A moment bootstrap for the t–J model on the square lattice at n = 4/5

Spin-½ electrons move on an infinite two-dimensional lattice, and the operators c are projected so that no site is doubly occupied. The bond vectors, in the lattice basis, are (1,0), (0,1). Each site has four bonds.

  H = Σ_bonds [−t T_ij + J(S_i·S_j − (1/4) n_i n_j)],

with T_ij = Σ_σ (c†_iσ c_jσ + h.c.), n_i = n_i↑ + n_i↓ and S_i the spin at i. Here t = 1 and J = 0.5. There are n = 4/5 electrons per site, and e is the ground-state energy per site. Which families of operators raise the lower bound on e most?

Bounds on e are rounded outwards (lower ones down, upper ones up), and a tiny safety margin can shift even round values. Gaps and percentages come from the rounded bounds.

For any operators O_a, the matrix ⟨O_a† O_b⟩ is positive semidefinite. The expectation values (moments) of a ground state averaged over the symmetries of H obey this. So the least energy of all symmetric moments that do, and that have the given density, is a lower bound, which a sum of squares certifies. Sites are named by position, so 10 is the site at (1,0). The equation of motion
  [c↑(11), H] = −[c↑(01) + c↑(10) + c↑(12) + c↑(21)] − 0.125 [n(01) + n(10) + n(12) + n(21)] c↑(11) + 0.25([S(01) + S(10) + S(12) + S(21)]·σ c(11))↑ + 0.5 n(11) [c↑(01) + c↑(10) + c↑(12) + c↑(21)] − (S(11)·σ [c(01) + c(10) + c(12) + c(21)])↑
suggests which O to try, with σ the Pauli matrices.

Positive density matrices on single bonds, kept throughout, give e ≥ −1.4001. At that optimum the amplitudes g = ⟨c†_i↑ c_j↑⟩ around a site have Σg² = 4 × 0.100² ≈ 0.040, within Pauli's limit ⟨n↑⟩(1 − ⟨n↑⟩) = 0.400 × 0.600 ≈ 0.240. Operators are taken from windows: those of radius 0 to 4, counted in bonds, around the sites 00 01 hold 2, 8, 18, 32 and 50 sites. Taking as O every c_i and c†_i in the largest window gains nothing at this precision. That optimum has Σg² = 4 × 0.100² ≈ 0.040. The site is empty, spin up or spin down with probabilities 0.200, 0.400 and 0.400, and Cauchy–Schwarz limits Σg² to 0.200 × 0.400 ≈ 0.080.

Upper bounds come from trial states. Uncorrelated sites, filled at random, have energy −0.16. A Fermi sea with one fixed spin direction on each site in a quadrupled cell (a net spin of 0.15 per site, densities that differ by up to 0.45 on equivalent sites) gives e ≤ −0.6313. Separate strips holding 7/8 of the bonds, in matrix-product states of bond dimension 120, give e ≤ −0.7875. A gap is the distance from a lower bound to −0.7875, relative to the energy −0.16 + 0.7875 = 0.6275 gained over the uncorrelated sites.

Each round now tries every remaining family and keeps the best. One-site operators fill the window of radius 3, and the others that of radius 2, which has 25 bonds. Here a pair i, j is a bond; a triple i, j, k is any three connected sites; l is two bonds from i; ñ_i = n_i − 2/3. Adjoints and all spin components are included. The 5-site ρ is the density matrix of the sites 00 01 02 10 11. Trials above a size limit were skipped. Each entry is the rise of the rounded lower bound, in percent of the distance 0.6126 from −1.4001 to the upper bound, and 0 stands for anything under 0.05.
family | new moments at first | round 1 | round 2 | round 3 | round 4
{n_i, S_i, c†_i c_j} | 151 | 24.6 | 0 | 0.7 | 0
c_i c_j | 40 | 0 | 0.9 | 0.2 | 0
ñ_i c_j | 112 | 4.0 | 1.8 | 1.7 | kept
S_i c_j | 167 | 66.5 | kept | kept | kept
S_i S_j | 57 | 23.6 | 0 | 0 | 0
ñ_i ñ_j c_k | 861 | 2.3 | not tried | not tried | not tried
c_i c_j c_k | 443 | 0 | 0 | 0.3 | 0
S_i c_l | 380 | 0 | 5.8 | kept | kept
5-site ρ | 454 | 63.5 | 3.9 | 1.4 | 0.4
Once S_i c_j is in, the gain from S_i c_l grows from 0% to 5.8%. Once S_i c_j is in, the gain from c_i c_j grows from 0% to 0.9%. Most of what 5-site ρ offered in round 1 is also supplied by S_i c_j. Most of what {n_i, S_i, c†_i c_j} offered in round 1 is also supplied by S_i c_j.

In the ladder each row adds to those above it. The last columns are some uncertified means at one optimum. Sums and limits use their unrounded values.
added | moments | largest matrix | seconds for this solve alone | lower bound | gap | T_ij | S_i·S_j | n_i n_j | Σg² | its Cauchy–Schwarz limit
bonds only | 4 | 2 | <0.1 | −1.4001 | 98% | 0.400 | −0.450 | 0.600 | 0.040 | 0.080
c_i | 32 | 50 | <0.1 | −1.4001 | 98% | 0.400 | −0.450 | 0.600 | 0.040 | 0.080
S_i c_j | 199 | 100 | 0.7 | −0.9927 | 33% | 0.306 | −0.230 | 0.600 | 0.023 | 0.080
S_i c_l | 822 | 180 | 7 | −0.9570 | 27% | 0.297 | −0.207 | 0.625 | 0.022 | 0.080
ñ_i c_j | 1138 | 230 | 15 | −0.9463 | 25% | 0.294 | −0.202 | 0.622 | 0.022 | 0.080
5-site ρ | 1477 | 230 | 15 | −0.9439 | 25% | 0.294 | −0.199 | 0.622 | 0.022 | 0.080
A spin with four neighbours has Σ_j S_i·S_j ≥ −1.5. In the row 'c_i', a site holds a spin with probability 0.800, which allows −1.200, yet the sum is −1.800. The later rows respect this to 0.01.

From the bound −0.9439 after round 4, leaving out S_i c_j costs 0.0527; c_i costs 0.0489; S_i c_l costs 0.0154; ñ_i c_j costs 0.0046; 5-site ρ costs 0.0024.

The gap 0.1564 of the best bound splits among the terms of H by the difference of their uncertified means:
term | coefficient per site | mean in the bound | in the best trial state | part of the gap
T_ij | −2 | 0.29443 | 0.23590 | 0.117
S_i·S_j | 1 | −0.19935 | −0.15888 | 0.040
n_i n_j | −0.25 | 0.62247 | 0.62769 | −0.001

Result: −0.9439 ≤ e ≤ −0.7875, a gap of 25%. The best mean-field energy found, −0.6313, is too high by 0.1562 to 0.3126.